Density-matrix bounds for CCl₂⁺ as Cl1–C–Cl2 bends, (7e, 7o)

The model geometry is C2v, with these bond lengths in Å: each C–Cl 1.59. Angle: Cl1–C–Cl2 135°. From there the angle Cl1–C–Cl2 is set to θ = 90°, 105°, 120°, 135°, 150°, 165° and 180°. At each point H is the Coulomb Hamiltonian of 7 electrons in the 7 natural orbitals of a ²A₁ CASSCF/cc-pVDZ solution, with 16 inner orbitals (7 a₁, 2 a₂, 1 b₁, 6 b₂) kept full. This finite model is defined by its integrals in double precision, and its lower bounds say nothing about the continuum.

Orbitals at 135° (C2v labels; main atomic weights):
1 (b₂): σ(C–Cl); Cl 3p 57%, C 2p 40%
2 (a₁): σ(C–Cl); Cl 3p 51%, C 2s 41%
3 (b₁): π(C–Cl); Cl 3p 69%, C 2p 30%
4 (a₁): on C; C 2p 62%, C 2s 20%
5 (b₁): π*(C–Cl); C 2p 67%, Cl 3p 30%
6 (a₁): σ*(C–Cl); Cl 3p 43%, C 2s 28%
7 (b₂): σ*(C–Cl); C 2p 43%, Cl 3p 38%

E(θ) is H's lowest doublet eigenvalue, in millihartree (mEh) from −956.448 hartree. The correlation energy will mean its depth below Φ, the high-spin determinant of these orbitals with most weight in that state. How do the lower bounds hold up along this path, and what do they prove about its shape?

Energy bounds are rounded outwards (lower ones down, upper ones up). The gaps and percentages that follow come from the printed numbers.

⟨H⟩ is linear in the one- and two-electron density matrices (the moments), so its minimum under conditions that every state obeys is a lower bound, here certified in interval arithmetic. The minimizing moments are called the optimum. With annihilators a, occupations n = a†a and their total N, ⟨B†B⟩ ≥ 0 for any linear combination B of monomials aa (D), a†a† (Q) or a†a (G). For aaa (T1) or a†aa (T2), the three-electron terms cancel in ⟨B†B + BB†⟩ ≥ 0. With S_z = S = 1/2, the sum rules are ⟨X(N↑ − 4)⟩ = ⟨X(N↓ − 3)⟩ = ⟨XS₊⟩ = 0 for X = 1 or a†a.

Full CI gives the trial state Ψ (²A₁), which is numerically exact, so the gaps below are the lower bounds' own slack.
θ | natural occupations | weight of Φ | correlation energy | E ≤
90° | 1.98 1.97 1.96 1.00 0.04 0.03 0.02 | 0.95 | 71.1 | 63.362
105° | 1.98 1.97 1.96 1.00 0.04 0.02 0.02 | 0.95 | 68.4 | −23.424
120° | 1.98 1.98 1.97 1.00 0.04 0.02 0.02 | 0.96 | 66.4 | −57.557
135° | 1.98 1.98 1.97 1.00 0.04 0.02 0.02 | 0.96 | 65.6 | −65.579
150° | 1.98 1.97 1.97 1.00 0.04 0.03 0.02 | 0.96 | 65.7 | −58.787
165° | 1.98 1.97 1.97 1.00 0.04 0.03 0.02 | 0.95 | 66.7 | −44.699
180° | 1.98 1.97 1.97 1.00 0.03 0.03 0.02 | 0.95 | 67.6 | −35.593

Lower bounds, with each gap as a share of the correlation energy:
θ | DQ | DQG | DQG+T1 | DQG+T1+T2
90° | −233 (417%) | 54.75 (12%) | 60.61 (3.9%) | 63.039 (0.45%)
105° | −303 (409%) | −31.59 (12%) | −25.90 (3.6%) | −23.721 (0.43%)
120° | −328 (407%) | −65.40 (12%) | −59.85 (3.5%) | −57.834 (0.42%)
135° | −333 (408%) | −73.28 (12%) | −67.80 (3.4%) | −65.847 (0.41%)
150° | −325 (405%) | −66.53 (12%) | −61.01 (3.4%) | −59.052 (0.40%)
165° | −307 (393%) | −52.69 (12%) | −46.93 (3.3%) | −44.963 (0.40%)
180° | −288 (373%) | −43.80 (12%) | −37.68 (3.1%) | −35.839 (0.36%)
mean seconds | 0.1 | 0.3 | 0.6 | 3.7

Next is the DQG optimum, uncertified. An eigenvalue is the least value of a condition's mean square over B with coefficients of norm 1 (– if above −10⁻⁵).
θ | DQG gap | largest difference from Ψ's occupations | T1 eigenvalue | T2 eigenvalue | gap closed by T1
90° | 8.612 | 0.0082 | −0.0076 | −0.012 | 68%
105° | 8.166 | 0.0080 | −0.0071 | −0.011 | 70%
120° | 7.843 | 0.0081 | −0.0067 | −0.010 | 71%
135° | 7.701 | 0.0089 | −0.0063 | −0.0089 | 71%
150° | 7.743 | 0.010 | −0.0059 | −0.0087 | 71%
165° | 7.991 | 0.012 | −0.0076 | −0.010 | 72%
180° | 8.207 | 0.014 | −0.0099 | −0.015 | 75%

At 90°, where the DQG gap is largest in mEh, Ψ has the leading weights |2221000⟩ 0.952, |2111110⟩ 0.0081, |2201200⟩ 0.0066 (digits are occupations of that point's natural orbitals, in order). The DQG optimum violates T1, for example on orbitals 1 [σ(C–Cl)], 3 [π(C–Cl)] and 5 [π*(C–Cl)]. For B = a₅↓a₃↓a₁↑ (braces are anticommutators), {B†, B} = n₁↑n₃↓n₅↓ + (1−n₁↑)(1−n₃↓)(1−n₅↓) = 1 − n₁↑ − n₃↓ − n₅↓ + n₁↑n₃↓ + n₁↑n₅↓ + n₃↓n₅↓ has the mean 0.002 in Ψ, but −0.002 in that optimum. Alone, this inequality gives E ≥ 54.79, closing 0.5% of the gap.

That optimum also violates T2, for example on orbitals 3 [π(C–Cl)], 4 [on C] and 5 [π*(C–Cl)]. Take B₁ = a†₄↑a₅↓a₄↓ and B₂ = a†₅↑a₅↓a₃↓.
rounded mean of | Ψ | DQG
{B₁†, B₁} = (1−n₄↑)n₄↓n₅↓ + n₄↑(1−n₄↓)(1−n₅↓) = n₄↑ − n₄↑n₄↓ − n₄↑n₅↓ + n₄↓n₅↓ | 0.9739 | 0.9725
{B₂†, B₂} = n₃↓(1−n₅↑)n₅↓ + (1−n₃↓)n₅↑(1−n₅↓) | 0.0041 | 0.0022
{B₁†, B₂} = −[n₅↓ + (1−n₅↓)]a†₄↓a†₅↑a₄↑a₃↓ = −a†₄↓a†₅↑a₄↑a₃↓ | 0.0542 | 0.0685
In the last column the cross term's size exceeds the Cauchy–Schwarz limit √(0.9725×0.0022) = 0.0463. For B = B₁ − 10B₂, ⟨B†B + BB†⟩ = 0.9725 + 100×0.0022 − 20×0.0685 = −0.1775, against 0.2999 in Ψ. Alone, this 2×2 block gives E ≥ 54.79, closing 0.5% of the gap.

At 135°, Ψ has the leading weights |2221000⟩ 0.957, |2201200⟩ 0.0067, |1211101⟩ 0.0065. The DQG optimum violates T2, for example on orbitals 2 [σ(C–Cl)], 3 [π(C–Cl)], 5 [π*(C–Cl)] and 6 [σ*(C–Cl)]. Take B₁ = a†₆↓a₅↓a₂↑ and B₂ = a†₂↓a₃↓a₂↑.
rounded mean of | Ψ | DQG
{B₁†, B₁} = n₂↑n₅↓(1−n₆↓) + (1−n₂↑)(1−n₅↓)n₆↓ = n₆↓ + n₂↑n₅↓ − n₂↑n₆↓ − n₅↓n₆↓ | 0.0157 | 0.0121
{B₂†, B₂} = n₂↑(1−n₂↓)n₃↓ + (1−n₂↑)n₂↓(1−n₃↓) | 0.0101 | 0.0042
{B₁†, B₂} = [n₂↑ + (1−n₂↑)]a†₂↓a†₅↓a₆↓a₃↓ = a†₂↓a†₅↓a₆↓a₃↓ | 0.0090 | 0.0096
In the last column the cross term's size exceeds the Cauchy–Schwarz limit √(0.0121×0.0042) = 0.0071. For B = B₁ − B₂, ⟨B†B + BB†⟩ = 0.0121 + 0.0042 − 2×0.0096 = −0.0029, against 0.0078 in Ψ. Alone, this 2×2 block gives E ≥ −73.21, closing 0.9% of the gap.

That optimum also violates T1, for example on orbitals 2 [σ(C–Cl)], 3 [π(C–Cl)] and 5 [π*(C–Cl)]. For B = a₅↓a₃↓a₂↑, {B†, B} = n₂↑n₃↓n₅↓ + (1−n₂↑)(1−n₃↓)(1−n₅↓) = 1 − n₂↑ − n₃↓ − n₅↓ + n₂↑n₃↓ + n₂↑n₅↓ + n₃↓n₅↓ has the mean 0.002 in Ψ, but −0.002 in that optimum. Alone, this inequality gives E ≥ −73.24, closing 0.5% of the gap.

At 180°, Ψ has the leading weights |2221000⟩ 0.952, |2111110⟩ 0.0078, |2211010⟩ 0.0072. The DQG optimum violates T2, for example on orbitals 2 [π(C–Cl)], 3 [σ(C–Cl)], 5 [π*(C–Cl)] and 6 [σ*(C–Cl)]. Take B₁ = a†₆↓a₅↓a₃↑ and B₂ = a†₃↓a₃↑a₂↓.
rounded mean of | Ψ | DQG
{B₁†, B₁} = n₃↑n₅↓(1−n₆↓) + (1−n₃↑)(1−n₅↓)n₆↓ = n₆↓ + n₃↑n₅↓ − n₃↑n₆↓ − n₅↓n₆↓ | 0.0139 | 0.0081
{B₂†, B₂} = n₂↓n₃↑(1−n₃↓) + (1−n₂↓)(1−n₃↑)n₃↓ | 0.0155 | 0.0052
{B₁†, B₂} = −[n₃↑ + (1−n₃↑)]a†₃↓a†₅↓a₆↓a₂↓ = −a†₃↓a†₅↓a₆↓a₂↓ | −0.0098 | −0.0104
In the last column the cross term's size exceeds the Cauchy–Schwarz limit √(0.0081×0.0052) = 0.0065. For B = B₁ + B₂, ⟨B†B + BB†⟩ = 0.0081 + 0.0052 − 2×0.0104 = −0.0075, against 0.0098 in Ψ. Alone, this 2×2 block, the better of two tried, gives E ≥ −43.69, closing 1.3% of the gap.

One point's lower bound and another's upper bound enclose E(180°) − E(135°), which the trial energies put at 29.986.
conditions | at least | at most | width over that
DQG | −43.80 − (−65.579) = 21.779 | −35.593 − (−73.28) = 37.687 | 53%
DQG+T1 | −37.68 − (−65.579) = 27.899 | −35.593 − (−67.80) = 32.207 | 14%
DQG+T1+T2 | −35.839 − (−65.579) = 29.74 | −35.593 − (−65.847) = 30.254 | 1.7%
DQG+T1 proves that 135° is the lowest of these points in this orbital space, whereas DQG cannot rule out 150°.